Cutting a C₂₂H₁₂ hydrocarbon with two pentagons and four hexagons into fragments: lower bounds in the Hubbard model

The molecule is C₂₂H₁₂, with the SMILES C1=CC=C2C(=C1)C=C1C=C3C=CC=C4C5=CC=CC5=C2C1=C34. Its 22 carbons, numbered in that order, have one π orbital each, and the 27 bonds are 1–2–3–4–5–6, 7–8–…–22, 1–6, 4–20, 5–7, 8–21, 10–22, 14–22 and 15–19. The Hamiltonian is H = −t Σ hᵢⱼ + U Σ nᵢ↑nᵢ↓, where hᵢⱼ = Σσ (c†ᵢσ cⱼσ + h.c.) hops along a bond. Here t = 1 and U = 8, so energies are in units of t.

We bound E₀, the lowest energy of this finite lattice model with 22 π electrons, using interacting pieces of at most six atoms.

Bounds are rounded outwards (lower ones down, upper ones up). Gaps and percentages come from the printed numbers.

From above, the best determinant found, with Sᶻ = 1, gives −6.136 and a matrix-product state of bond dimension 300 gives E₀ ≤ −8.094, with a hopping energy of −15.4. For a lower bound, put xᵢ = nᵢ − 1 and qᵢ = xᵢ²/2. Since Σxᵢ = 0, the on-site terms equal 8Σqᵢ, and any multiple μΣxᵢ can be subtracted. If H is cut into pieces, E₀ is at least the sum of their lowest eigenvalues, each taken over all electron numbers N and spins S (Anderson's bound).

Start with the stars (an atom and its neighbours). Each term is shared equally among those of the 22 pieces that contain it. Here μ = 0. Like pieces share a row.

piece | how many | N, S | energy ≥
−(1/2)(h₁₂ + h₂₃) + (8/3)(q₁ + q₂ + q₃) | 4 | 3, 1/2 | −0.49876
−(1/2)(h₁₆ + h₅₆) + (8/3)(q₁ + q₆) + 2q₅ | 6 | 3, 1/2 | −0.52816
−(1/2)(h₃₄ + h₄₅ + h₄,₂₀) + (8/3)q₃ + 2(q₄ + q₅ + q₂₀) | 4 | 4, 1 | −0.78437
−(1/2)(h₄₅ + h₅₆ + h₅₇) + 2(q₄ + q₅) + (8/3)(q₆ + q₇) | 3 | 4, 1 | −0.75453
−(1/2)(h₄,₂₀ + h₁₉,₂₀ + h₂₀,₂₁) + 2(q₄ + q₁₉ + q₂₀ + q₂₁) | 3 | 4, 1 | −0.81361
−(1/2)(h₅₇ + h₇₈) + 2(q₅ + q₈) + (8/3)q₇ | 2 | 3, 1/2 | −0.55670

So E₀ ≥ −4×0.49876 − 6×0.52816 − 4×0.78437 − 3×0.75453 − 3×0.81361 − 2×0.55670 = −14.11930. The pieces' ground states disagree: ⟨h₃₄⟩ is 0.78 in {3, 4, 5, 20} but 1.03 in {2, 3, 4} (the trial state has 0.60), and ⟨q₂₀⟩ is 0.050 in {8, 20, 21, 22} but 0.121 in {4, 19, 20, 21} (the trial state has 0.049). Moving a little of a term to the piece where it contributes the higher energy raises the sum.

The next table tunes the shares, then adds a free-electron piece that spans the whole graph (its minimum is −Σ|one-electron levels|), and then lets overlapping pieces trade terms Sᵢ·Sⱼ, xᵢxⱼ and longer hops that cancel in the sum. Each entry has its own tuned μ.

pieces | how many | atoms in each | equal | tuned | free piece | trades | gap/hopping energy | seconds
bonds | 27 | 2 | −25.88 | −25.66 | −22.16 | −22.16 | 91% | 10
stars | 22 | 3–4 | −14.12 | −10.97 | −10.97 | −10.85 | 18% | 19
connected triples | 42 | 3 | −15.99 | −13.53 | −13.53 | −13.50 | 35% | 24
pentagons and hexagons | 6 | 5–6 | −11.60 | −11.30 | −11.30 | −11.20 | 20% | 12
bonds with all their neighbours | 27 | 4–6 | −13.34 | −9.94 | −9.94 | −9.31 | 7.9% | 170

For the bonds with all their neighbours, the three steps remove 65%, 0% and 12% of the equal shares' gap. The stars end above the pentagons and hexagons, although the latter have up to six atoms.

Here is a whole certificate on the pentagons and hexagons, with the shares from the column “tuned” rounded. Here μ = 0. A piece's slack is its mean in the trial state less its bound.

piece | copies | N, S | energy ≥ | slack
−(h₁₂ + h₁₆ + h₂₃ + h₃₄ + h₅₆) − 0.5h₄₅ + 8(q₁ + q₂ + q₃ + q₆) + 2.2q₄ + 4.2q₅ | 1 | 6, 0 | −2.229 | 0.331
−0.5h₄₅ − (h₄,₂₀ + h₅₇ + h₇₈) − 0.2h₈,₂₁ − 0.4h₂₀,₂₁ + 5.8q₄ + 3.8(q₅ + q₈) + 8q₇ + 3.9q₂₀ + 0.8q₂₁ | 1 | 6, 0 | −1.879 | 0.756
−(h₈₉ + h₉,₁₀) − 0.8h₈,₂₁ − 0.7(h₁₀,₂₂ + h₂₁,₂₂) + 4.2(q₈ + q₁₀) + 8q₉ + 5q₂₁ + 4.4q₂₂ | 1 | 5, 1/2 | −1.601 | 0.550
−(h₁₀,₁₁ + h₁₁,₁₂ + h₁₂,₁₃ + h₁₃,₁₄) − 0.3h₁₀,₂₂ − 0.2h₁₄,₂₂ + 3.8q₁₀ + 8(q₁₁ + q₁₂ + q₁₃) + 2.5q₁₄ + 0.3q₂₂ | 1 | 6, 0 | −1.864 | 0.374
−(h₁₄,₁₅ + h₁₉,₂₀) − 0.8h₁₄,₂₂ − 0.4h₁₅,₁₉ − 0.6h₂₀,₂₁ − 0.3h₂₁,₂₂ + 5.5(q₁₄ + q₁₉) + 4.9q₁₅ + 4.1q₂₀ + 2.2q₂₁ + 3.3q₂₂ | 1 | 6, 0 | −1.951 | 0.818
−(h₁₅,₁₆ + h₁₆,₁₇ + h₁₇,₁₈ + h₁₈,₁₉) − 0.6h₁₅,₁₉ + 3.1q₁₅ + 8(q₁₆ + q₁₇ + q₁₈) + 2.5q₁₉ | 1 | 5, 1/2 | −1.808 | 0.410

So E₀ ≥ −2.229 − 1.879 − 1.601 − 1.864 − 1.951 − 1.808 = −11.332. The slacks add up to 3.239, which is this certificate's gap up to rounding, and 25% of that lies in the piece on {14, 15, 19, 20, 21, 22}. The best entry in the table of all the cuts gives −9.31 ≤ E₀ ≤ −8.094.